A four-state model of the dipole moment μ_z of tropone, bounded by hand

Tropone, C₇H₆O, is the planar ring C(O)–CH–CH–CH–CH–CH–CH, numbered 1 to 7 in that order, with O8 on C1. The ring atoms lie on a circle in the yz plane, with z pointing from its centre to C1 and numbers increasing from +z towards +y, and outside bonds are radial. Its bonds, and their symmetric copies, are C1–C2 = 1.47, C2–C3 = 1.37, C3–C4 = 1.43, C4–C5 = 1.37, C1–O8 = 1.24 and C–H = 1.09 Å. Take the Coulomb Hamiltonian Ĥ of 8 π electrons (48 more are frozen) in 8 orbitals: π₁² π₂² π₃² π₄² of Hartree–Fock (RHF) in cc-pVDZ, and the 4 virtual π combinations closest to the STO-3G space. A is the dipole moment μ_z, Σqz over all charges q, about the centre of nuclear charge (in D).

Keep only the RHF determinant Φ and the normalized parts π₃ π₄ → π₅ π₆ of ĤΦ, π₄ → π₆ of AΦ and π₄² → π₅² of ĤΦ. In that order, rounding defines a finite model. With rows separated by semicolons, the energy above Φ's, in 0.01 Eh, is
H = [0, 7, 0, 5; 7, 67, −3, −3; 0, −3, 33, −2; 5, −3, −2, 49],
and A = −4.78 + 0.1B, with
B = [0, 0, 67, 0; 0, −9, 51, 0; 67, 51, −24, 0; 0, 0, 0, 48].
Enclose ⟨B⟩ in the lowest eigenvector ψ of H, whose eigenvalue is E₀. Bounds are rounded outwards.

The bounds on s² and 2sΔ, and the second proof's energy U, are rounded up before they are used. Widths and the percentage come from the printed numbers.

Without its first row and column, H has Gershgorin discs that start at 67 − 3 − 3 = 61, 33 − 3 − 2 = 28 and 49 − 3 − 2 = 44. By interlacing, its second eigenvalue is at least β = 28. The discs of B give −142 ≤ B ≤ 94. A trial vector with mean energy U and variance σ² is within an angle of ψ whose sine s obeys s² ≤ σ²/(σ² + (β − U)²). If B has mean b and variance Δ² in it, splitting ψ along and across it gives b − 2sΔ − s²(b + 142) ≤ ⟨B⟩ ≤ b + 2sΔ + s²(94 − b).

Φ itself has U = b = 0, σ² = 7² + 5² = 74 and Δ² = 67² = 4489. So s² ≤ 74/(74 + 28²) ≈ 0.0863, 2sΔ ≤ 39.4, and ⟨B⟩ lies in [−52, 48].

First-order perturbation theory gives (1, −7/67, 0/33, −5/49), and 20 times that rounds to v = (20, −2, 0, −2). Then v·v = 408, Hv = (−24, 12, 10, 8) and Bv = (0, 18, 1238, −96), so U = −520/408 ≈ −1.274510, σ² = 884/408 − U² ≈ 0.54229, b = 156/408 ≈ 0.382 and Δ² = 1542184/408 − b² ≈ 3780. So s² ≤ 0.54229/(0.54229 + 29.275²) ≈ 0.000633, 2sΔ ≤ 3.10, and ⟨B⟩ lies in [−2.9, 3.6].

Correcting each entry but the first by its residual over H_ii − U gives (20, −2 − 9.5/68.3, −10/34.3, −2 − 5.5/50.3), and 5 times that rounds to v = (100, −11, −1, −11). Then v·v = 10243, Hv = (−132, −1, 22, −4) and Bv = (−67, 48, 6163, −528), so U = −13167/10243 ≈ −1.2854632, σ² = 17925/10243 − U² ≈ 0.097560, b = −7583/10243 ≈ −0.740 and Δ² = 38268146/10243 − b² ≈ 3735. So s² ≤ 0.097560/(0.097560 + 29.285²) ≈ 0.000114, 2sΔ ≤ 1.31, and ⟨B⟩ lies in [−2.1, 0.6].

A second proof needs no gap. If H + λB − L is positive, its mean in ψ gives λ⟨B⟩ ≥ L − E₀ ≥ L − U, with U = −1.2854 from the last v. Each L is just under the lowest eigenvalue of H + λB, found numerically, at the best of 12 round λ of each sign. For λ = 0.005 and L = −1.2977 that matrix is [1.2977, 7, 0.335, 5; 7, 68.2527, −2.745, −3; 0.335, −2.745, 34.1777, −2; 5, −3, −2, 50.5377]. Eliminating from the last row up, exactly but shown rounded, leaves [0.80302, 7.29681, 0.53287; 7.29681, 68.07462, −2.86372; 0.53287, −2.86372, 34.09855], then [0.79469, 7.34156; 7.34156, 67.83411], and finally 0.79469 − 7.34156²/67.83411 ≈ 0.0001. All pivots are positive, so ⟨B⟩ ≥ (−1.2977 + 1.2854)/0.005 = −2.46.

For λ = −0.005 and L = −1.2831 that matrix is [1.2831, 7, −0.335, 5; 7, 68.3281, −3.255, −3; −0.335, −3.255, 34.4031, −2; 5, −3, −2, 50.0431]. Eliminating from the last row up, exactly but shown rounded, leaves [0.78353, 7.29974, −0.13517; 7.29974, 68.14826, −3.3749; −0.13517, −3.3749, 34.32317], then [0.783, 7.28645; 7.28645, 67.81641], and finally 0.783 − 7.28645²/67.81641 ≈ 0.0001. All pivots are positive, so ⟨B⟩ ≤ (−1.2831 + 1.2854)/(−0.005) = −0.46.

The second proof's interval is 1.4 times narrower than the first proof's best. Together they put ⟨B⟩ in [−2.1, −0.46], and this model's ⟨A⟩ in [−4.99, −4.826] D. Diagonalization (uncertified) gives E₀ = −1.2875, a second eigenvalue of 32.5 against β = 28, and ⟨B⟩ = −1.457, of whose size the width is 113%. With all ¹A₁ states of these orbitals, ⟨A⟩ would be −3.75; the bounds cover neither the truncation nor the rounding.